Weighted clusters for a compass–Heisenberg-type model on a 1/4-depleted simple cubic lattice, K = (−1, −1), J = 0.1

Spins 1/2 with Pauli matrices σ = (X, Y, Z) sit on an infinite simple cubic lattice with 1/4 of its sites removed. Its 3D cell has three sites (A1, A2, B), and B(1,0,0) is B shifted by (1,0,0) cells. Each cell's six bonds form two symmetry classes:
class 1, K₁ = −1: x-bonds A1–B, A2–B(1,0,0); y-bonds A1–B(1,0,0), A2–B (making one-dimensional strands)
class 2, K₂ = −1: z-bonds A1–A2(0,1,0), A1–A2(0,0,1) (making chains)
H = Σ K σᵞᵢσᵞⱼ + J Σ σᵢ·σⱼ counts each bond once, with J = 0.1. Here γ is the bond's own axis. Bound the ground-state energy per site, e.

Bounds are rounded outwards (lower ones down, upper ones up), and a tiny safety margin can shift even round values. Unless stated otherwise, gaps and percentages come from the printed numbers.

Let k₁, k₂ be the means of ⟨σᵞσᵞ⟩ over each class and c₁, c₂ those of ⟨σ·σ⟩ over each class. Then e = −(4/3)k₁ − (2/3)k₂ + (2/15)c₁ + (1/15)c₂. A symmetry that permutes the bonds' axes permutes X, Y and Z with them, by a rotation that includes time reversal if the permutation is odd. One bond is diagonal in Bell states, with levels 0.7, 1.1, −0.9, −0.9. Term by term, e ≥ −2 × 0.9 = −1.8000.

Any state bounds e from above. These repeat a unit along the given cell vectors, perhaps with commuting or disjoint gates on top, so that interval arithmetic can evaluate them on the infinite lattice.
optimized unit | repeated by | e ≤
six unentangled spins | (2,0,0) (0,1,0) (0,0,1) | −0.8222
six spins with 12 commuting gates exp(−iθSᶻSᶻ), one a bond, in local axes | (2,0,0) (0,1,0) (0,0,1) | −0.9105
one 12-site cluster | (2,0,0) (0,1,0) (0,1,−2) | −0.9015
one 12-site cluster joined by three 4-site gates | (2,0,0) (0,1,0) (0,1,−2) | −0.9260

For Anderson's cluster bound, spread one cell's total couplings, −4 for k₁, −2 for k₂, 0.4 for c₁ and 0.2 for c₂, over the matching terms in a cluster, to make an operator W. Averaged over its symmetry copies, ⟨W⟩ = 3e in the ground state, so e ≥ λ/3 for its lowest eigenvalue λ. The weights can be tuned, and other terms added with weights that cancel over equivalent places, since neither changes that average. These are six of 47 clusters tried with tuned weights, each the best trade-off of bound and simplicity in its size range, except IV, picked as a weaker contrast:
I, a class-2 bond with three of its six neighbours: A1, A2(0,1,0), B, B(0,1,0), B(1,0,0)
II, a class-2 bond with five of its six neighbours: A1, A2(0,1,0), B, B(0,1,0), B(1,0,0), B(1,1,0), A1(0,1,−1)
III, a class-2 bond with five of its six neighbours and one further site: A1, A2(0,1,0), B, B(0,1,0), B(1,0,0), B(1,1,0), A1(0,1,−1), A1(0,1,0)
IV, a class-1 square with four of its eight neighbours: A1, B, A2, B(1,0,0), A1(0,−1,0), A1(0,0,−1), A2(0,1,0), A2(0,0,1)
V, A1 with its four neighbours and six further sites: A1, A2(0,1,0), A2(0,0,1), B, B(1,0,0), A1(0,1,−1), A1(0,−1,1), B(0,1,0), B(0,0,1), B(1,1,0), B(1,0,1)
VI, A1 with its four neighbours and eight further sites: A1, A2(0,1,0), A2(0,0,1), B, B(1,0,0), A1(0,1,−1), A1(0,−1,1), B(0,1,0), B(0,0,1), B(1,1,0), B(1,0,1), A1(0,1,0), A1(0,0,1)

The table has certified lower bounds on e, with the number of free weights in brackets. The gap is from a row's best bound to the best trial state's energy, relative to that energy's magnitude, 0.9260.
cluster | sites | bonds by class | equal weights | tuned weights | added pair terms | added four-site terms | gap | seconds
I | 5 | 3+1 | −1.1734 | −1.0909 (4) | −1.0778 (17) | −1.0771 (41) | 16% | 0.2
II | 7 | 4+2 | −1.0657 | −1.0431 (4) | −1.0328 (16) | −1.0316 (105) | 11% | 1
III | 8 | 6+2 | −1.1059 | −1.0291 (6) | −1.0208 (22) | not run | 10% | 0.6
IV | 8 | 4+4 | −1.0753 | none free | none free | none free | 16% | 0.3
V | 11 | 6+4 | −1.0397 | −1.0214 (4) | −1.0100 (22) | not run | 9.1% | 3
VI | 13 | 10+4 | −1.1098 | −1.0131 (6) | −0.9996 (33) | not run | 7.9% | 45
On VI, tuned weights close 53% of the gap from −1.1098 and added pair terms 7.3%. The 7 sites of II beat the 8 of IV by 0.0437.

Number the sites of VI from 1 to 13. Each row's terms share its weight evenly.
for | terms | equal weight | mean in a ground state of that W | tuned weight
k₁ | 1–4, 1–5 | −0.8 | 0.399 | −1.79
k₁ | 2–8, 2–10, 3–9, 3–11 | −1.6 | 0.407 | −2.07
k₁ | 8–12, 9–13, 10–12, 11–13 | −1.6 | 0.699 | −0.14
k₂ | 1–2, 1–3 | −1 | 0.699 | −1.61
k₂ | 2–6, 3–7 | −1 | 0.803 | −0.39
c₁ | 1–4, 1–5 | 0.08 | −0.097 | 0.16
c₁ | 2–8, 2–10, 3–9, 3–11 | 0.16 | 0.400 | 0.3
c₁ | 8–12, 9–13, 10–12, 11–13 | 0.16 | 0.441 | −0.06
c₂ | 1–2, 1–3 | 0.1 | 0.586 | 0.12
c₂ | 2–6, 3–7 | 0.1 | 0.759 | 0.08
Equal weights let k₁ be 0.399 on 1–4 but 0.699 on the equivalent 8–12. Tuning gives these two terms the weights −0.90 and −0.035, and both means become 0.572 in a mixture of the tuned W's lowest states. With these rounded weights, interval Cholesky factorization proves W ≥ −3.0392, so e ≥ −1.0131.

That optimum still tells apart operators that the lattice makes equivalent. Added terms equalize the sets (a), (b) and (c) in turn, each the best of up to four tried, using six of the 27 further free weights.
set | added terms | mean just before its turn | weight
(a) | Z₂Z₉, Z₂Z₁₁, Z₃Z₈, Z₃Z₁₀ | −0.031 | 0.01
(a) | Z₄Z₆, Z₅Z₆, Z₄Z₇, Z₅Z₇ | −0.313 | −0.09
(a) | Z₉Z₁₂, Z₁₁Z₁₂, Z₈Z₁₃, Z₁₀Z₁₃ | 0.063 | 0.08
(b) | Z₁Z₄, Z₁Z₅ | 0.322 | 0.05
(b) | Z₂Z₈, Z₂Z₁₀, Z₃Z₉, Z₃Z₁₁ | 0.100 | −0.09
(b) | Z₈Z₁₂, Z₁₀Z₁₂, Z₉Z₁₃, Z₁₁Z₁₃ | 0.230 | 0.04
(c) | Z₁Z₆, Z₁Z₇ | 0.370 | 0.13
(c) | Z₂Z₃ | 0.343 | −0.08
(c) | Z₁₂Z₁₃ | 0.080 | −0.05
The ten earlier weights are now −1.43, −2.4, −0.17, −1.43, −0.57, 0.21, 0.35, −0.16, 0.12, 0.08. With this rounding, W ≥ −3.0124, so e ≥ −1.0042, a gain of 0.0089. With unrounded weights, the three steps bring 41.5%, 41.9% and 16.6% of the gain. The table's −0.9996 comes from a separate certificate, with all 33 free weights tuned to seven decimals.

The best lower bound is the table's entry for VI with added pair terms, whose certificate isn't printed. So −0.9996 ≤ e ≤ −0.9260, which is 0.1038 to 0.1774 below the unentangled state's −0.8222. Diagonalizing 12 sites with periods (2,0,0) (0,1,0) (0,1,−2) gives an uncertified −0.9504.
uncertified mean | optimum of cluster VI | best trial state | difference × coefficient in e
k₁ | 0.5884 | 0.3793 | 0.2788
k₂ | 0.4239 | 0.6820 | −0.1721
c₁ | 0.4097 | −0.0083 | −0.0557
c₂ | 0.1948 | 0.5319 | 0.0225
The last column adds up to 0.0735, which differs from cluster VI's gap of 0.0736 owing to rounding.

Retuning cluster V, without added terms, at other values of J gives these bounds, beside its uncertified means:
J | e ≥ | k₁ | k₂ | c₁ | c₂
−0.5 | −1.9300 | 0.58 | 0.37 | 0.89 | 0.93
−0.3 | −1.5739 | 0.59 | 0.39 | 0.86 | 0.89
−0.1 | −1.2358 | 0.59 | 0.42 | 0.84 | 0.77
0.3 | −0.9561 | 0.57 | 0.36 | 0.21 | −0.24
0.5 | −1.0001 | 0.34 | 0.32 | −0.32 | −0.36
0.9 | −1.8004 | −0.52 | −0.14 | −1.72 | −0.88
Used as a trial state at another J, the original ground state has energy e + ((4/3)c₁ + (2/3)c₂)(J − 0.1), which can't be below that row's bound. Since e ≤ −0.9260, J = 0.3 gives (4/3)c₁ + (2/3)c₂ ≥ (−0.9561 + 0.9260)/0.2 ≥ −0.151 and J = −0.1 gives (4/3)c₁ + (2/3)c₂ ≤ (−1.2358 + 0.9260)/(−0.2) ≤ 1.549.